Stability against breakup of charges (+2, +1, −1, −1, −1) of masses (1, 1, 1, 1, 1)

Five point charges move in continuous three-dimensional space, with H = Σ pᵢ²/2mᵢ + Σᵢ<ⱼ qᵢqⱼ/rᵢⱼ and ħ = 1. Particles 1 to 5 have charges +2, +1, −1, −1, −1 and masses 1, 1, 1, 1, 1. E is the bottom of the spectrum, at zero total momentum. No exclusion principle is imposed, as if identical particles were bosons or all had different internal states. Labels such as 13 name groups of particles. Is there a bound state, and by how much?

All bounds are rounded outwards (lower ones down, upper ones up), with T and the required −V rounded up. Percentages come from the printed numbers and, except the first trial function's, are rounded down.

By the HVZ theorem the continuum starts at the lowest breakup into two fragments. A trial energy proves binding only against lower bounds on those. A fragment with no attraction counts as 0, and a pair with attraction −g/r and ν = 1/mᵢ + 1/mⱼ has −g²/(2ν). Triples are bounded below by a verified local energy (Barta) or by their pairs, and quadruples by a splitting into triples. Upper bounds come from Gaussians or from their own breakups. Rounded outwards:
13, 14, 15: g = 2, ν = 2, energy −1
23, 24, 25: g = 1, ν = 2, energy −0.25
123, 124, 125: [−1.00136, −1.00000], not shown to be below its pair 13
134, 135, 145: [−1.47751, −1.47098], at least 47% below its pair 13
234, 235, 245: [−0.26380, −0.26200], at least 4.8% below its pair 23
1234, 1235, 1245: [−1.51651, −1.47098]
1345: [−1.62242, −1.53775]
2345: [−0.37552, −0.26200]

The breakups, up to symmetry, are:
fragments | their charges | energy
134 + 25 | 0, 0 | [−1.72751, −1.72098]
1345 + 2 | −1, +1 | [−1.62242, −1.53775]
1234 + 5 | +1, −1 | [−1.51651, −1.47098]
234 + 15 | −1, +1 | [−1.26380, −1.26200]
123 + 45 | +2, −2 | [−1.00136, −1.00000]
2345 + 1 | −2, +2 | [−0.37552, −0.26200]
345 + 12 | −3, +3 | 0
The lowest is 134 + 25.

A first trial function is exp(−Σ aᵢⱼrᵢⱼ²), with a₁₃ = a₁₄ = a₁₅ = 0.12, a₂₃ = a₂₄ = a₂₅ = 0.019 and the rest zero. Its kinetic energy is (3/2)Σaν ≈ (3/2)(3 × 0.12 × 2 + 3 × 0.019 × 2) ≈ 1.251. Each ⟨1/r⟩ is √(8/(πΩ)), where Ω is the pair's resistance in a network of conductances aᵢⱼ: Ω₁₂ = 20.32, Ω₁₃ = Ω₁₄ = Ω₁₅ = 7.574, Ω₂₃ = Ω₂₄ = Ω₂₅ = 22.34, Ω₃₄ = Ω₃₅ = Ω₄₅ = 14.39. The potential energy is 2 × 0.3540 − 6 × 0.5798 − 3 × 0.3376 + 3 × 0.4207 ≈ −2.522. The total, about −1.271, is 26% short of −1.72751.

Sums of such Gaussians, symmetrized and with every aᵢⱼ locally optimized as a random search adds terms, under a growing cap on their widths, give in ball arithmetic the upper bounds U. Margins are relative, and rounded down.
Gaussians | U | margin below −1.72751 | below −1.72098 (no proof) | seconds
1 | −1.562 | −9.59% | −9.24% | 0.03
4 | −1.746 | 1.07% | 1.45% | 0.1
12 | −1.794 | 3.84% | 4.24% | 0.8
35 | −1.80580 | 4.53% | 4.92% | 2.6
100 | −1.80788 | 4.65% | 5.04% | 9.4
300 | −1.80815 | 4.66% | 5.06% | 45

U first passes −1.72751 with four Gaussians. The system is bound, by at least 0.0806. A separate splitting of H into triples gives E ≥ −2.1763, so the binding energy is at most 0.456.

In the last trial state (⟨1/r⟩ is rounded so as to raise the energy, and ⟨r⟩ is uncertified):
pairs | qᵢqⱼ | ⟨1/r⟩ | ⟨r⟩ | ⟨r⟩ of the pair alone
12 | +2 | 0.33574 | 3.76 | –
13, 14, 15 | −2 | 0.72637 | 2.28 | 1.50
23, 24, 25 | −1 | 0.40007 | 3.55 | 3.00
34, 35, 45 | +1 | 0.42356 | 3.18 | –
Its potential energy is thus V ≤ −3.6162, and its kinetic energy is found to be T ≤ 0.71759/m₁ + 0.14096/m₂ + 0.31654/m₃ + 0.31654/m₄ + 0.31654/m₅. For other masses the same state, best dilated, gives E ≤ −V²/(4T). That proves binding if it's below each breakup whose fragments don't have opposite charges, since a 1/r tail binds any that do. For a fragment of three or more, lighter particles keep the lower bound, and ones f times as heavy at worst multiply it by f. For example:
change | T | E ≤ | those breakups ≥ | verdict
m₁ × 0.8 | 1.9876 | −1.6448 | −1.7276 (134 + 25) | undecided
m₁ × 1.25 | 1.6647 | −1.9638 | −2.0969 (134 + 25) | undecided
m₂ × 0.8 | 1.8435 | −1.7733 | −1.6998 (134 + 25) | bound
m₂ × 1.25 | 1.7800 | −1.8366 | −1.7553 (134 + 25) | bound
m₃ × 0.8 | 1.8874 | −1.7321 | −1.7276 (134 + 25) | bound
m₃ × 1.25 | 1.7449 | −1.8735 | −2.0969 (134 + 25) | undecided
m₃, m₄ and m₅ × 0.8 | 2.0456 | −1.5981 | −1.6998 (134 + 25) | undecided
m₃, m₄ and m₅ × 1.25 | 1.6183 | −2.0201 | −2.1247 (134 + 25) | undecided
At the original masses it's enough that −V ≥ 3.5348 > √(4 × 1.8082 × 1.72751). The repulsions add up to at most 1.943 and can only raise thresholds, so they could all be 4.1% stronger.